Bazley's matrices for the lowest ¹Pᵉ state of Si¹²⁺

In the continuum, with a fixed nucleus, in units of 1/14 bohr and 196 hartree,
H = p₁²/2 + p₂²/2 − 1/r₁ − 1/r₂ + 1/(14r₁₂).
Bound E, the bottom of the spectrum with L = 1, S = 0 and even parity.

Final and intermediate bounds are rounded outwards (lower ones down, upper ones up), with their coefficients rounded in the safe direction. Gaps come from the printed bounds.

1. No repulsion. The lowest ¹Pᵉ levels Eₖ are −13/72 (2p3p), −5/32 (2p4p), −29/200 (2p5p) and −5/36 (2p6p), with the continuum at −1/8, so E ≥ −0.180556. The radial functions, before normalizing, are
2p: r·e^(−r/2); 3p: (6r − r²)e^(−r/3); 4p: (80r − 20r² + r³)e^(−r/4); 5p: (3750r − 1125r² + 90r³ − 2r⁴)e^(−r/5).

2. The matrix B of r₁₂. With x < y the two radii, r₁₂'s Legendre series contains (x²/(3y) + y)P₀ and (x⁴/(7y³) − x²/(3y))P₂. Call their direct and exchange radial integrals Dₖ and Xₖ. For example, the 2p cloud, spherically averaged, lies at a mean distance r + 10/r − (10/r + 5 + r + r²/12)e^(−r) from a point at radius r.
B₁₁ = D₀ − D₂/5 − X₀ + X₂/5 ≈ 13.7896, with D₀ ≈ 13.50269, D₂ ≈ −0.62753, X₀ ≈ −0.17938, X₂ ≈ −0.08969
B₁₂ = D₀ − D₂/5 − X₀ + X₂/5 ≈ −3.40118, with D₀ ≈ −3.49149, D₂ ≈ −0.06789, X₀ ≈ −0.08575, X₂ ≈ −0.04509
B₂₂ = D₀ − D₂/5 − X₀ + X₂/5 ≈ 23.7050, with D₀ ≈ 23.58040, D₂ = −950/2187, X₀ ≈ −0.04264, X₂ ≈ −0.02480
B₁₃ = D₀ − D₂/5 − X₀ + X₂/5 ≈ −1.32631, with D₀ ≈ −1.379621, D₂ ≈ −0.025868, X₀ ≈ −0.053826, X₂ ≈ −0.028427
B₂₃ = D₀ − D₂/5 − X₀ + X₂/5 ≈ −6.15816, with D₀ ≈ −6.19870, D₂ ≈ −0.08299, X₀ ≈ −0.02719, X₂ ≈ −0.01622
B₃₃ = D₀ − D₂/5 − X₀ + X₂/5 ≈ 36.9538, with D₀ ≈ 36.8774, D₂ ≈ −0.3057, X₀ ≈ −0.0174, X₂ ≈ −0.0108

3. Projecting the repulsion. On any span of these states, 1/(14r₁₂) ≥ B⁻¹/14 by Cauchy–Schwarz, while states outside it keep at least the next bare level. With 2p3p alone, B₁₁ ≤ 13.790 gives E ≥ min(−13/72 + 1/(14·13.790), −5/32) ≥ −0.175376.
For more states, let M = 14B + diag(1/(Eₖ − e)). By Sylvester's law of inertia, the projected operator has as many levels below e as there are Eₖ < e, less the number of M's negative pivots. Each M below comes from the rounded B, and its pivots have the same signs with the exact B.
With 2p4p added, at e = −0.175213, above one bare level, M ≈ [5.8781, −47.61652; −47.61652, 384.6043] has pivots 5.88, −1.12. So E ≥ −0.175213.
With 2p5p added, at e = −0.175167, above one bare level, M ≈ [7.4759, −47.61652, −18.56834; −47.61652, 384.7325, −86.21424; −18.56834, −86.21424, 550.5020] has pivots 7.48, 81.4, −8.99. So E ≥ −0.175167.
Likewise, at e = −0.152964, above two bare levels, M ≈ [156.8114, −47.61652, −18.56834; −47.61652, 27.5486, −86.21424; −18.56834, −86.21424, 642.9182] has pivots 157, 13.1, −3.83, so the second ¹Pᵉ level is at least −0.152964.

4. A trial state. Couple the orbitals r·e^(−7r) (p) and r²e^(−4r) (p), which have ⟨p²⟩ = 49 and 112/15, and ⟨1/r⟩ = 7/2 and 4/3. Their squared overlap is σ² ≈ 0.299486, and between them p² gives 12.6σ and 1/r gives 2.2σ.
The first has the potential 1/r − (1/r + 21/2 + 49r + 343r²/3)e^(−14r), which over the second's radial density (131072r⁶/45)e^(−8r) gives F⁰ ≈ 4/3 − 0.003083 − 0.008828 − 0.013108 − 0.011122 ≈ 1.297192. Slater's other integrals are F² ≈ 0.386330, G⁰ ≈ 0.496726 and G² ≈ 0.252223, and 1/r₁₂ gives F⁰ − F²/5 − G⁰ + G²/5 ≈ 0.773645, before dividing by 1 − σ².
Multiplying the exponents by t gives ⟨H⟩ ≤ 34.91695t² − 4.939707t, whose minimum at t ≈ 0.07074 proves E ≤ −0.174705.

Result: −0.175167 ≤ E ≤ −0.174705. Relative to the trial energy's rise above step 1, 0.005851, the gaps are 11.5% (one state), 8.7% (two states) and 7.9% (three states). Removing the outer particle within this sector takes between 9.742 and 9.833 hartrees.

Second case. Bazley's matrices for the lowest ¹Pᵉ state of Ar¹⁶⁺. With a fixed nucleus, in units of 1/18 bohr and 324 hartree,
H = p₁²/2 + p₂²/2 − 1/r₁ − 1/r₂ + 1/(18r₁₂).

1. No repulsion. As in the last case.

2. The matrix B of r₁₂. As in the last case.

3. Projecting the repulsion. On any span of these states, 1/(18r₁₂) ≥ B⁻¹/18 by Cauchy–Schwarz, while states outside it keep at least the next bare level. With 2p3p alone, B₁₁ ≤ 13.790 gives E ≥ min(−13/72 + 1/(18·13.790), −5/32) ≥ −0.176527.
For more states, let M = 18B + diag(1/(Eₖ − e)).
With 2p4p added, at e = −0.176396, above one bare level, M ≈ [7.8025, −61.22124; −61.22124, 476.3276] has pivots 7.80, −4.04. So E ≥ −0.176396.
With 2p5p added, at e = −0.176358, above one bare level, M ≈ [9.9789, −61.22124, −23.87358; −61.22124, 476.4215, −110.84688; −23.87358, −110.84688, 697.0582] has pivots 9.98, 101, −16.7. So E ≥ −0.176358.
Likewise, at e = −0.153694, above two bare levels, M ≈ [210.9849, −61.22124, −23.87358; −61.22124, 35.4537, −110.84688; −23.87358, −110.84688, 780.1903] has pivots 211, 17.7, −6.65, so the second ¹Pᵉ level is at least −0.153694.

4. A trial state. Couple the orbitals r·e^(−7r) (p) and r²e^(−4r) (p), which have ⟨p²⟩ = 49 and 112/15, and ⟨1/r⟩ = 7/2 and 4/3. Their squared overlap is σ² ≈ 0.299486, and between them p² gives 12.6σ and 1/r gives 2.2σ.
The first has the potential 1/r − (1/r + 21/2 + 49r + 343r²/3)e^(−14r), which over the second's radial density (131072r⁶/45)e^(−8r) gives F⁰ ≈ 4/3 − 0.003083 − 0.008828 − 0.013108 − 0.011122 ≈ 1.297192. Slater's other integrals are F² ≈ 0.386330, G⁰ ≈ 0.496726 and G² ≈ 0.252223, and 1/r₁₂ gives F⁰ − F²/5 − G⁰ + G²/5 ≈ 0.773645, before dividing by 1 − σ².
Multiplying the exponents by t gives ⟨H⟩ ≤ 34.91695t² − 4.957238t, whose minimum at t ≈ 0.07099 proves E ≤ −0.175947.

Result: −0.176358 ≤ E ≤ −0.175947. Relative to the trial energy's rise above step 1, 0.004609, the gaps are 12.6% (one state), 9.7% (two states) and 8.9% (three states). Removing the outer particle within this sector takes between 16.50 and 16.64 hartrees.

Third case. Bazley's matrices for the lowest ¹Pᵉ state of Fe²⁴⁺. With a fixed nucleus, in units of 1/26 bohr and 676 hartree,
H = p₁²/2 + p₂²/2 − 1/r₁ − 1/r₂ + 1/(26r₁₂).

1. No repulsion. As in the last case.

2. The matrix B of r₁₂. As in the last case.

3. Projecting the repulsion. On any span of these states, 1/(26r₁₂) ≥ B⁻¹/26 by Cauchy–Schwarz, while states outside it keep at least the next bare level. With 2p3p alone, B₁₁ ≤ 13.790 gives E ≥ min(−13/72 + 1/(26·13.790), −5/32) ≥ −0.177767.
For more states, let M = 26B + diag(1/(Eₖ − e)).
With 2p4p added, at e = −0.177672, above one bare level, M ≈ [11.7355, −88.43068; −88.43068, 663.0110] has pivots 11.7, −3.34. So E ≥ −0.177672.
With 2p5p added, at e = −0.177645, above one bare level, M ≈ [14.9526, −88.43068, −34.48406; −88.43068, 663.0699, −160.11216; −34.48406, −160.11216, 991.4314] has pivots 15.0, 140, −34.2. So E ≥ −0.177645.
Likewise, at e = −0.154480, above two bare levels, M ≈ [320.1795, −88.43068, −34.48406; −88.43068, 51.3582, −160.11216; −34.48406, −160.11216, 1066.2840] has pivots 320, 26.9, −5.82, so the second ¹Pᵉ level is at least −0.154480.

4. A trial state. Couple the orbitals r·e^(−5r) (p) and r²e^(−3r) (p), which have ⟨p²⟩ = 25 and 4.2, and ⟨1/r⟩ = 5/2 and 1. Their squared overlap is σ² ≈ 0.3394671, and between them p² gives 7σ and 1/r gives 1.6σ.
The first has the potential 1/r − (1/r + 15/2 + 25r + 125r²/3)e^(−10r), which over the second's radial density 388.8r⁶e^(−6r) gives F⁰ ≈ 1 − 0.0027809 − 0.0078213 − 0.0114061 − 0.0095051 = 0.9684866. Slater's other integrals are F² ≈ 0.3042128, G⁰ ≈ 0.4094822 and G² ≈ 0.2079236, and 1/r₁₂ gives F⁰ − F²/5 − G⁰ + G²/5 ≈ 0.5397466, before dividing by 1 − σ².
Multiplying the exponents by t gives ⟨H⟩ ≤ 18.50587t² − 3.622750t, whose minimum at t ≈ 0.09788 proves E ≤ −0.177299.

Result: −0.177645 ≤ E ≤ −0.177299. Relative to the trial energy's rise above step 1, 0.003257, the gaps are 14.4% (one state), 11.5% (two states) and 10.6% (three states). Removing the outer particle within this sector takes between 35.35 and 35.59 hartrees.